Blume–Emery–Griffiths model on the fluorite lattice, with J₁, K₁ and D

The infinite fluorite lattice has sites (0,0,0) of type A and (1,1,−1), (1,1,1) of type B, repeated with periods (2,2,0), (2,0,2) and (0,2,2), with metric R² = x² + y² + z². Each site has a spin S = 0 or ±1, and H = Σ J SᵢSⱼ + Σ K Sᵢ²Sⱼ² + Σ D Sᵢ², counting each pair once, with couplings labelled by symmetry class.

class | R² | example | pairs per site
1 | 3 | (0,0,0) to (1,1,1), A–B | 8/3

Bound the ground-state energy per site, E₀, for (J₁, K₁, D) = (2, 1, 1), (−4, 1, 1) and (2, 1, 3).

With spatial averages Q = ⟨S²⟩, C = ⟨SᵢSⱼ⟩ and X = ⟨Sᵢ²Sⱼ²⟩, the energy per site is E = (8/3)J₁C₁ + (8/3)K₁X₁ + (1/3)DQ_A + (2/3)DQ_B. An inequality that holds in every state of a small cluster can be averaged over all the cluster's symmetry images. That makes it a linear constraint on these moments in any configuration, periodic or not. Below, a, b, c, … are the values on a cluster's sites, in order, and brackets give the classes of their pairs. Each step adds a constraint that the last optimum violates, and minimizes E again. The steps were picked from a wider search, with the final certificate known.

For (2, 1, 1), E = (1/3)Q_A + (2/3)Q_B + (16/3)C₁ + (8/3)X₁. Term by term, E ≥ −16/3 at the moments (Q_A, Q_B, C₁, X₁) = (0, 0, −1, 0).
On the pair a (0,0,0), b (1,1,1) [types AB; in class 1], ab + a²b² ≥ 0 in all 3² states, so L₁ = C₁ + X₁ ≥ 0. It was −1 at the last optimum; now linear programming gives E ≥ −8/3 at (0, 0, −1, 1).
On the sites of L₁, b² − a²b² ≥ 0 in all 3² states, so L₂ = Q_B − X₁ ≥ 0. It was −1; now E ≥ −2 at (0, 1, −1, 1).
On the sites of L₁, a² − a²b² ≥ 0 in all 3² states, so L₃ = Q_A − X₁ ≥ 0. It was −1; now E ≥ −5/3 at (1, 1, −1, 1).
The certificate is E + 5/3 = (11/3)L₁ + (2/3)L₂ + (1/3)L₃ + (5/3)(1 + C₁), in which no term is negative. From above, a search of periodic cells suggests S = +1 on type A and S = −1 on type B. Per cell SᵢSⱼ sums to −8 over 8 pairs, which matches the optimum, so E₀ = −5/3.
Relative to the ordering energy (a uniformly random configuration’s energy minus this one’s), 50/27 + 5/3 = 95/27, the gap went 104%, 28%, 9.5%, 0, and dropping one constraint reopens it to 104% (L₁), 19% (L₂) or 9.5% (L₃). For general couplings the multipliers are (8K₁ + 3D)/3 on L₁, 2D/3 on L₂, D/3 on L₃ and (8J₁ − 8K₁ − 3D)/3 on (1 + C₁). Varying K₁ alone, the proof holds for −3/8 ≤ K₁ ≤ 13/8. Above 13/8 the structure is beaten by S = 0 everywhere, with moments (0, 0, 0, 0).

For (−4, 1, 1), E = (1/3)Q_A + (2/3)Q_B − (32/3)C₁ + (8/3)X₁. With L₁ to L₃, E ≥ −32/3 at (0, 0, 1, 0).
On the sites of L₁, −ab + a²b² ≥ 0 in all 3² states, so L₄ = −C₁ + X₁ ≥ 0. It was −1; now E ≥ −7 at (1, 1, 1, 1).
The certificate is E + 7 = (2/3)L₂ + (1/3)L₃ + (11/3)L₄ + 7(1 − C₁). Take S = +1 everywhere. Per cell SᵢSⱼ sums to 8 over 8 pairs, which matches the optimum, so E₀ = −7.
Relative to the ordering energy, 50/27 + 7 = 239/27, the gap went 41%, 0, and dropping one constraint reopens it to 7.5% (L₂), 3.8% (L₃) or 41% (L₄). As Q_B = 1 + L₂ + L₄ − (1 − C₁), and Q_B ≤ 1 always, any configuration within ε of E₀ has 1 − (1/7)ε ≤ Q_B ≤ 1.

For (2, 1, 3), E = Q_A + 2Q_B + (16/3)C₁ + (8/3)X₁. With L₁ to L₄, E ≥ 0 at (0, 0, 0, 0).
The certificate is E = (16/3)L₁ + 2L₂ + (2/3)L₃ + (1/3)Q_A. Take S = 0 everywhere. Per cell SᵢSⱼ sums to 0 over 8 pairs, which matches the optimum, so E₀ = 0.
Relative to the ordering energy, 86/27, dropping one constraint reopens the gap to 167% (L₁), 52% (L₂) or 21% (L₃). For general couplings the multipliers are 8J₁/3 on L₁, 2D/3 on L₂, (8J₁ − 8K₁ − 2D)/3 on L₃ and (8K₁ + 3D − 8J₁)/3 on Q_A. Varying D alone, the proof holds for 8/3 ≤ D ≤ 4. Below 8/3 the structure is beaten by S = +1 on type A and S = −1 on type B, with moments (1, 1, −1, 1).

The searches whose results were kept took 0.2 s.